Bounds on Li₂H₂⁶⁺ (R × 2R rectangle, R = 1.25 bohr) carried over from other molecules

Two electrons move in the continuum around fixed nuclei: Li(1), Li(2), H(1) and H(2) go round a rectangle, whose side Li(1)–Li(2) is R and whose side Li(2)–H(1) is 2R, where R = 1.25. In atomic units Ĥ = h₁ + h₂ + 1/r₁₂, with h = −∇²/2 − 3/r_Li(1) − 3/r_Li(2) − 1/r_H(1) − 1/r_H(2). Energies omit the nuclear repulsion, 1/1.25 + 9/1.25 + 2·3/2.5 + 2·3/2.795 ≈ 12.547. The point group is C2v, with Li(1) at (0, −0.63, −0.63), Li(2) at (0, 0.63, −0.63), H(1) at (0, 0.63, 1.88) and H(2) at (0, −0.63, 1.88). How well do certified results for other charges and sizes bound the energy E of its lowest singlet and triplet, with no new integral?

Bounds are rounded outwards (lower ones down, upper ones up), with L/κ and its weighted sum rounded down and the cost of missing charge up. Percentages come from the printed numbers.

Let another molecule have the certified lower bound L, and fit on some of these centres when enlarged κ times. Scaling gives κT − ΣZ/r + 1/r₁₂ ≥ L/κ with its charges Z, where T is the kinetic energy. Averaging over equivalent placings shares those charges out. From a library of solved molecules of comparable charge and size, a linear program picks some, with weights w that use no more repulsion than Ĥ has (Σw ≤ 1), and leave a share t = 1 − Σwκ ≥ 0 of T. If charges totalling z are missing once w is rounded down, they and tT are bounded like a hydrogenic atom, which costs z²/t for singlets and 5z²/(8t) for triplets. Then E is at least Σ wL/κ less that cost. Each row names a molecule, its charges and the centres that it is put on, and κ is the first two centres' distance here over that in the molecule (rounded up if irrational). The linear program is run with molecules of up to two, three and then four centres, and a run is left out if it closes under a tenth of the remaining gap to the direct upper bound below.

singlets of diatomics | L | κ | Z at Li(1) | Z at H(1) | L/κ | w
Li₂⁴⁺ (3, 3) on Li(1), Li(2) | −11.539 | 1.25/2 = 0.625 | 3 | 0 | −18.463 | 0.472
Be₂⁶⁺ (4, 4) on Li(1), H(1) | −18.805 | 2.795085/2.5 ≈ 1.11804 | 2 | 2 | −16.820 | 0.055
B₂⁸⁺ (5, 5) on Li(1), Li(2) | −34.558 | 1.25/1 = 1.25 | 5 | 0 | −27.647 | 0.116
B₂⁸⁺ (5, 5) on Li(1), H(1) | −29.508 | 2.795085/2 ≈ 1.39755 | 2.5 | 2.5 | −21.115 | 0.355
weighted sum |  | 0.99762245 | 2.9935 | 0.9975 | −20.3426 | 0.998

With z = 2·0.0065 + 2·0.0025 and t = 0.00237755, E ≥ −20.3426 − 0.1363 = −20.4789.

singlets of up to four centres | L | κ | Z at Li(1) | Z at H(1) | L/κ | w
Li₂⁴⁺ (3, 3) on Li(1), Li(2) | −11.539 | 1.25/2 = 0.625 | 3 | 0 | −18.463 | 2/17
B₂⁸⁺ (5, 5) on Li(1), Li(2) | −34.558 | 1.25/1 = 1.25 | 5 | 0 | −27.647 | 5/17
He₂H₂⁴⁺ (2, 2, 1, 1) on Li(1), Li(2), H(1), H(2) | −7.625 | 1.25/1.5 = 5/6 | 2 | 1 | −9.150 | 3/17
He₄⁶⁺ (2, 2, 2, 2) on Li(1), Li(2), H(1), H(2) | −10.688 | 1.25/1.25 = 1 | 2 | 2 | −10.688 | 7/17
weighted sum |  | 1 | 3 | 1 | −16.3193 | 1

No charge is missing, so E ≥ −16.3193. From above, the library's best singlet trial function for this shape, that of He₂H₂⁴⁺ (2, 2, 1, 1) on Li(1), Li(2), H(1), H(2), with κ = 5/6, has T ≤ 3.502, 1/r₁₂ ≤ 0.848 and Σ1/r ≥ 2.668 at Li(1)/Li(2) and 0.649 at H(1)/H(2), so E ≤ 3.502/(5/6)² + (0.848 − 6·2.668 − 2·0.649)/(5/6) ≤ −14.706.

triplets of diatomics | L | κ | Z at Li(1) | Z at H(1) | L/κ | w
Li₂⁴⁺ (3, 3) on Li(1), Li(2) | −11.508 | 1.25/2 = 0.625 | 3 | 0 | −18.413 | 0.25
Be₂⁶⁺ (4, 4) on Li(1), H(1) | −18.805 | 2.795085/2.5 ≈ 1.11804 | 2 | 2 | −16.820 | 0.264
Be₂⁶⁺ (4, 4) on Li(1), H(2) | −18.805 | 2.5/2.5 = 1 | 2 | 2 | −18.805 | 0.235
B₂⁸⁺ (5, 5) on Li(1), Li(2) | −34.001 | 1.25/1 = 1.25 | 5 | 0 | −27.201 | 0.25
weighted sum |  | 0.99891256 | 2.998 | 0.998 | −20.2632 | 0.999

With z = 2·0.002 + 2·0.002 and t = 0.00108744, E ≥ −20.2632 − 0.0368 = −20.3000.

triplets of up to four centres | L | κ | Z at Li(1) | Z at H(1) | L/κ | w
B₂⁸⁺ (5, 5) on Li(1), Li(2) | −32.235 | 1.25/1.25 = 1 | 5 | 0 | −32.235 | 1/9
B₂⁸⁺ (5, 5) on Li(1), Li(2) | −34.001 | 1.25/1 = 1.25 | 5 | 0 | −27.201 | 2/9
He₂H₂⁴⁺ (2, 2, 1, 1) on Li(1), Li(2), H(1), H(2) | −7.089 | 1.25/1.5 = 5/6 | 2 | 1 | −8.507 | 1/3
He₄⁶⁺ (2, 2, 2, 2) on Li(1), Li(2), H(1), H(2) | −10.651 | 1.25/1.25 = 1 | 2 | 2 | −10.651 | 1/3
weighted sum |  | 1 | 3 | 1 | −16.0124 | 1

No charge is missing, so E ≥ −16.0124. From above, the library's best triplet trial function for this shape, that of He₂H₂⁴⁺ (2, 2, 1, 1) on Li(1), Li(2), H(1), H(2), with κ = 5/6, has T ≤ 4.572, 1/r₁₂ ≤ 0.616 and Σ1/r ≥ 2.749 at Li(1)/Li(2) and 0.639 at H(1)/H(2), so E ≤ 4.572/(5/6)² + (0.616 − 6·2.749 − 2·0.639)/(5/6) ≤ −14.003.

Solving this system directly shows the losses. In brackets is each bound's distance from the direct upper bound, relative to the ionization energy (the ion's ground energy, from a separate trial function, less this level's upper bound: −8.145 + 15.042 = 6.897 for ¹A₁, −8.145 + 14.380 = 6.235 for ³B₂):

spin | direct enclosure | direct, without electron repulsion | carried lower bounds | carried upper bound
singlet | [−15.0423945, −15.0423815] | −16.300 (18%) | −20.4789 (79%), −16.3193 (19%) | −14.706 (4.9%)
triplet | [−14.3804358, −14.3804165] | −15.203 (13%) | −20.3000 (95%), −16.0124 (26%) | −14.003 (6.1%)